Cluster expansion of a lattice gas on the centred rectangular lattice: how to share the energy among clusters

The infinite centred rectangular lattice consists of the integer points (x, y) with x + y even, with metric R² = x² + 2y². Each site has an occupation n = 0 or 1, and H = Σ V nᵢnⱼ + Σ W nᵢnⱼnₖ − Σ μ nᵢ, counting each pair once, with couplings labelled by symmetry class. W acts on every image of the triangle (0,0), (2,0), (1,1) (2 per site).

class | R² | example | pairs per site
1 | 3 | (0,0) to (1,1) | 2

Bound the ground-state energy per site, E₀, for (V₁, W, μ) = (6, 1, 4), (3, 1, 14) and (8, −2, 25).

With spatial averages θ = ⟨n⟩, P = ⟨nᵢnⱼ⟩ and T = ⟨nᵢnⱼnₖ⟩, the energy per site is E = 2V₁P₁ + 2WT − μθ. If a cluster's energy ε averages to E over its symmetry images, then E₀ ≥ min ε. Equal shares divide each coefficient by the number of such terms in the cluster. Optimized shares, from a linear program, move weight between terms that are congruent under the lattice's symmetries. Consistent marginals also allow differences of congruent products that are not in H, which average to zero too. Every bound is checked exactly on all states. The clusters need not be nested, and a site's letter also stands for its value.

sites | cluster | terms in θ, P₁, T | states up to symmetry
4 | a (1,−1), b (0,0), c (2,0), d (1,1) | 4, 4, 2 | 9
5 | a (0,0), b (2,0), c (1,1), d (0,2), e (2,2) | 5, 4, 2 | 14
7 | a (0,0), b (2,0), c (−1,1), d (1,1), e (3,1), f (0,2), g (2,2) | 7, 8, 6 | 48
9 | a (1,−1), b (0,0), c (2,0), d (−1,1), e (1,1), f (3,1), g (0,2), k (2,2), l (1,3) | 9, 12, 8 | 168
12 | a (0,−2), b (2,−2), c (−1,−1), d (1,−1), e (3,−1), f (0,0), g (2,0), k (−1,1), l (1,1), m (3,1), o (0,2), p (2,2) | 12, 16, 12 | 1104

The 4-site cluster can be checked by hand. The table below lists its states up to symmetry, with their sums of the terms in θ, P₁, T, and their energies.
For (6, 1, 4), equal shares for (θ, P₁, T) are (−1, 3, 1), which gives ε₁ ≥ −2.
For (3, 1, 14), equal shares are (−7/2, 3/2, 1), which gives ε₂ ≥ −15/2. Adding (1/6)(a + d) − (1/6)(b + c), which averages to 0, gives ε₂′ ≥ −22/3.
For (8, −2, 25), equal shares are (−25/4, 4, −2), which gives ε₃ ≥ −13.

abcd | sums of its terms | ε₁ | 2ε₂ | 6ε₂′ | 4ε₃
0000 | 0, 0, 0 | 0 | 0 | 0 | 0
0001 | 1, 0, 0 | −1 | −7 | −20 | −25
0010 | 1, 0, 0 | −1 | −7 | −22 | −25
0011 | 2, 1, 0 | 1 | −11 | −33 | −34
0110 | 2, 0, 0 | −2 | −14 | −44 | −50
0111 | 3, 2, 1 | 4 | −13 | −40 | −51
1001 | 2, 0, 0 | −2 | −14 | −40 | −50
1011 | 3, 2, 0 | 3 | −15 | −44 | −43
1111 | 4, 4, 2 | 10 | −12 | −36 | −52

For (6, 1, 4), take particles only where x ≡ 0 mod 2 (2-site cell). Its moments (θ, P₁, T) are (1/2, 0, 0), so E₀ ≤ −2. The table gives a lowest state of each cluster under equal shares, and its lower bounds. Gaps, in brackets, are relative to the ordering energy (a uniformly random configuration’s energy minus this one’s), 5/4 + 2 = 13/4. Consistent marginals gain nothing over optimized shares on these clusters. An entry “same” repeats the bound to its left.

sites | lowest state | equal | optimized
4 | 0110 | −2 | same
5 | 11011 | −16/5 (37%) | −2
7 | 1100011 | −16/7 (8.8%) | −2
9 | 100111001 | −20/9 (6.8%) | −2
12 | 001110011100 | −2 | same

So E₀ = −2. On 5 sites equal shares pick 11011, which, averaged over the cluster's symmetries, gives ⟨c⟩ = 0 but ⟨a⟩ = 1, although these are congruent.

For (3, 1, 14), take vacancies only where x ≡ 0 mod 3 (3-site cell). Its moments are (2/3, 1/3, 0), so E₀ ≤ −22/3. Gaps, in brackets, are relative to the ordering energy, −21/4 + 22/3 = 25/12. Consistent marginals gain nothing over optimized shares on these clusters.

sites | lowest state | equal | optimized
4 | 1011 | −15/2 (8.0%) | −22/3
5 | 11011 | −56/5 (186%) | −22/3
7 | 1110111 | −9 (80%) | −22/3
9 | 111101111 | −143/18 (29%) | −22/3
12 | 111011110111 | −26/3 (64%) | −22/3

So E₀ = −22/3. On 4 sites equal shares pick 1011, which gives ⟨b⟩ = 1/2 but ⟨a⟩ = 1.

For (8, −2, 25), take the full lattice. Its moments are (1, 1, 1), so E₀ ≤ −13. Gaps, in brackets, are relative to the ordering energy, −9 + 13 = 4. Consistent marginals gain nothing over optimized shares on these clusters.

sites | lowest state | equal | optimized
4 | 1111 | −13 | same
5 | 11011 | −20 (175%) | −13
7 | 1100011 | −100/7 (32%) | −13
9 | 100111001 | −125/9 (22%) | −13
12 | 111110011111 | −89/6 (46%) | −13

So E₀ = −13.

The linear programs for the two largest clusters took 0.08 s on 9 sites and 0.6 s on 12 sites.